Concavity between exact solutions for a cosh-type well on the line

(a) A particle on the line has H = −d²/dx² + V with V = (9/4) cosh⁴x − (29/4) cosh²x (ħ²/2m = 1). E₀ is its lowest energy. Enclose E₀ using nearby potentials whose lowest states are known in closed form.
(b) As in (a), with V = 4 cosh⁴x − (32/3) cosh²x.
(c) As in (a), with V = 9 cosh⁴x − 19 cosh²x.

Bounds, including those on roots, are rounded outwards (lower ones down, upper ones up). Gaps and percentages come from the rounded numbers as printed.

(a) The ground state has no node, so work among even states. Put y = sech²x ∈ (0, 1], so that y′ = −2y tanh x, tanh²x = 1 − y and V = 9/(4y²) − 29/(4y).

Let λ be the coefficient of 1/y in V, here −29/4. The lowest level E(λ) is a minimum of linear functions, so it is concave. With φ = e^(−(3/4)cosh²x),
  Hφ = [(λ + 21/4)/y − 3/2]φ
  H((1/y)φ) = [(λ + 45/4)/y² − 23/(2y) + 2]φ
  H((1/y²)φ) = [(λ + 69/4)/y³ − 59/(2y²) + 12/y]φ
At λ = −6N − 21/4, H keeps polynomials of degree N in 1/y, times φ. The N + 1 eigenfunctions so found have at most N nodes in x > 0, so they are the lowest.

N = 0, λ = −21/4: E = −3/2.

N = 1, λ = −45/4: the matrix [[−3/2, 2], [−6, −23/2]] has the characteristic polynomial E² + 13E + 117/4, with lowest root −13/2 − √13, between −10.1056 and −10.1055.

N = 2, λ = −69/4: the matrix [[−3/2, 2, 0], [−12, −23/2, 12], [0, −6, −59/2]] has the characteristic polynomial E³ + 85E²/2 + 1987E/4 + 10599/8, with lowest root between −24.3038 and −24.3037.

The chord from N = 0 to 1 lies under the curve, so E₀ ≥ (2/3)(−1.5) + (1/3)(−10.1056) ≥ −4.3686. The chord from N = 2 to 1, continued, lies over it: E₀ ≤ (5/3)(−10.1055) − (2/3)(−24.3038) ≤ −0.6399.

A trial state does better. Take ψ = (1 − 2y/3)φ with φ = sech⁴x, so that ψ′/φ = (4y − 4) tanh x. Averaging over the normalized φ², ⟨yⁿ⁺¹⟩/⟨yⁿ⟩ = 2(n + 4)/(2n + 9), so ⟨1/y²⟩ = 35/24, ⟨1/y⟩ = 7/6, ⟨y⟩ = 8/9, ⟨y²⟩ = 80/99 and ⟨y³⟩ = 320/429. Then
  norm = ⟨1 − 4y/3 + 4y²/9⟩ = 1 − 32/27 + 320/891 = 155/891
  kinetic = ⟨16 − 48y + 48y² − 16y³⟩ = 16 − 128/3 + 1280/33 − 5120/429 = 80/429
  potential = ⟨9/(4y²) − 41/(4y) + 32/3 − 29y/9⟩ = 105/32 − 287/24 + 32/3 − 232/81 = −2267/2592
and E₀ ≤ (80/429 − 2267/2592)/(155/891) < −3.9556.

So −4.3686 ≤ E₀ ≤ −3.9556, a gap of 24% of the zero-point energy (1.72). Numerically (uncertified) E₀ ≈ −4.12274. On the same scale the lower bound misses it by 14%, and the upper bounds −0.6399 and −3.9556 by 202% and 9.7%.

(b) Put y = sech²x ∈ (0, 1], so that y′ = −2y tanh x, tanh²x = 1 − y and V = 4/y² − 32/(3y).

Let λ be the coefficient of 1/y in V, here −32/3. With φ = e^(−cosh²x),
  Hφ = [(λ + 8)/y − 2]φ
  H((1/y)φ) = [(λ + 16)/y² − 14/y + 2]φ
  H((1/y²)φ) = [(λ + 24)/y³ − 34/y² + 12/y]φ
At λ = −8N − 8, H keeps polynomials of degree N in 1/y, times φ.

N = 0, λ = −8: E = −2.

N = 1, λ = −16: the matrix [[−2, 2], [−8, −14]] has the characteristic polynomial E² + 16E + 44, with lowest root −8 − 2√5, between −12.4722 and −12.4721.

N = 2, λ = −24: the matrix [[−2, 2, 0], [−16, −14, 12], [0, −8, −34]] has the characteristic polynomial (E + 18)(E² + 32E + 124), with lowest root −16 − 2√33, between −27.4892 and −27.4891.

The chord from N = 0 to 1 lies under the curve, so E₀ ≥ (2/3)(−2) + (1/3)(−12.4722) ≥ −5.4908. The chord from N = 2 to 1, continued, lies over it: E₀ ≤ (5/3)(−12.4721) − (2/3)(−27.4892) ≤ −2.4607.

A trial state does better. Take ψ = (1 − 3y/4)φ with φ = sech⁵x, so that ψ′/φ = (21y/4 − 5) tanh x. Averaging over the normalized φ², ⟨yⁿ⁺¹⟩/⟨yⁿ⟩ = 2(n + 5)/(2n + 11), so ⟨1/y²⟩ = 21/16, ⟨1/y⟩ = 9/8, ⟨y⟩ = 10/11, ⟨y²⟩ = 120/143 and ⟨y³⟩ = 112/143. Then
  norm = ⟨1 − 3y/2 + 9y²/16⟩ = 1 − 15/11 + 135/286 = 31/286
  kinetic = ⟨25 − 155y/2 + 1281y²/16 − 441y³/16⟩ = 25 − 775/11 + 19215/286 − 3087/143 = 41/286
  potential = ⟨4/y² − 50/(3y) + 73/4 − 6y⟩ = 21/4 − 75/4 + 73/4 − 60/11 = −31/44
and E₀ ≤ (41/286 − 31/44)/(31/286) = −321/62 < −5.1774.

So −5.4908 ≤ E₀ ≤ −5.1774, a gap of 17% of the zero-point energy (1.81). Numerically (uncertified) E₀ ≈ −5.29713. On the same scale the lower bound misses it by 11%, and the upper bounds −2.4607 and −5.1774 by 157% and 6.6%.

(c) Put y = sech²x ∈ (0, 1], so that y′ = −2y tanh x, tanh²x = 1 − y and V = 9/y² − 19/y.

Let λ be the coefficient of 1/y in V, here −19. With φ = e^(−(3/2)cosh²x),
  Hφ = [(λ + 15)/y − 3]φ
  H((1/y)φ) = [(λ + 27)/y² − 19/y + 2]φ
  H((1/y²)φ) = [(λ + 39)/y³ − 43/y² + 12/y]φ
At λ = −12N − 15, H keeps polynomials of degree N in 1/y, times φ.

N = 0, λ = −15: E = −3.

N = 1, λ = −27: the matrix [[−3, 2], [−12, −19]] has the characteristic polynomial E² + 22E + 81, with lowest root −11 − 2√10, between −17.3246 and −17.3245.

N = 2, λ = −39: the matrix [[−3, 2, 0], [−24, −19, 12], [0, −12, −43]] has the characteristic polynomial E³ + 65E² + 1195E + 4947, with lowest root between −34.578 and −34.5779.

The chord from N = 0 to 1 lies under the curve, so E₀ ≥ (2/3)(−3) + (1/3)(−17.3246) ≥ −7.7749. The chord from N = 2 to 1, continued, lies over it: E₀ ≤ (5/3)(−17.3245) − (2/3)(−34.578) ≤ −5.8221.

A trial state does better. Take ψ = (1 − 2y/3)φ with φ = sech⁶x, so that ψ′/φ = (16y/3 − 6) tanh x. Averaging over the normalized φ², ⟨yⁿ⁺¹⟩/⟨yⁿ⟩ = 2(n + 6)/(2n + 13), so ⟨1/y²⟩ = 99/80, ⟨1/y⟩ = 11/10, ⟨y⟩ = 12/13, ⟨y²⟩ = 56/65 and ⟨y³⟩ = 896/1105. Then
  norm = ⟨1 − 4y/3 + 4y²/9⟩ = 1 − 16/13 + 224/585 = 89/585
  kinetic = ⟨36 − 100y + 832y²/9 − 256y³/9⟩ = 36 − 1200/13 + 3584/45 − 229376/9945 = 2708/9945
  potential = ⟨9/y² − 31/y + 88/3 − 76y/9⟩ = 891/80 − 341/10 + 88/3 − 304/39 = −1481/1040
and E₀ ≤ (2708/9945 − 1481/1040)/(89/585) < −7.5704.

So −7.7749 ≤ E₀ ≤ −7.5704, a gap of 8.6% of the zero-point energy (2.39). Numerically (uncertified) E₀ ≈ −7.63971. On the same scale the lower bound misses it by 5.7%, and the upper bounds −5.8221 and −7.5704 by 76% and 2.9%.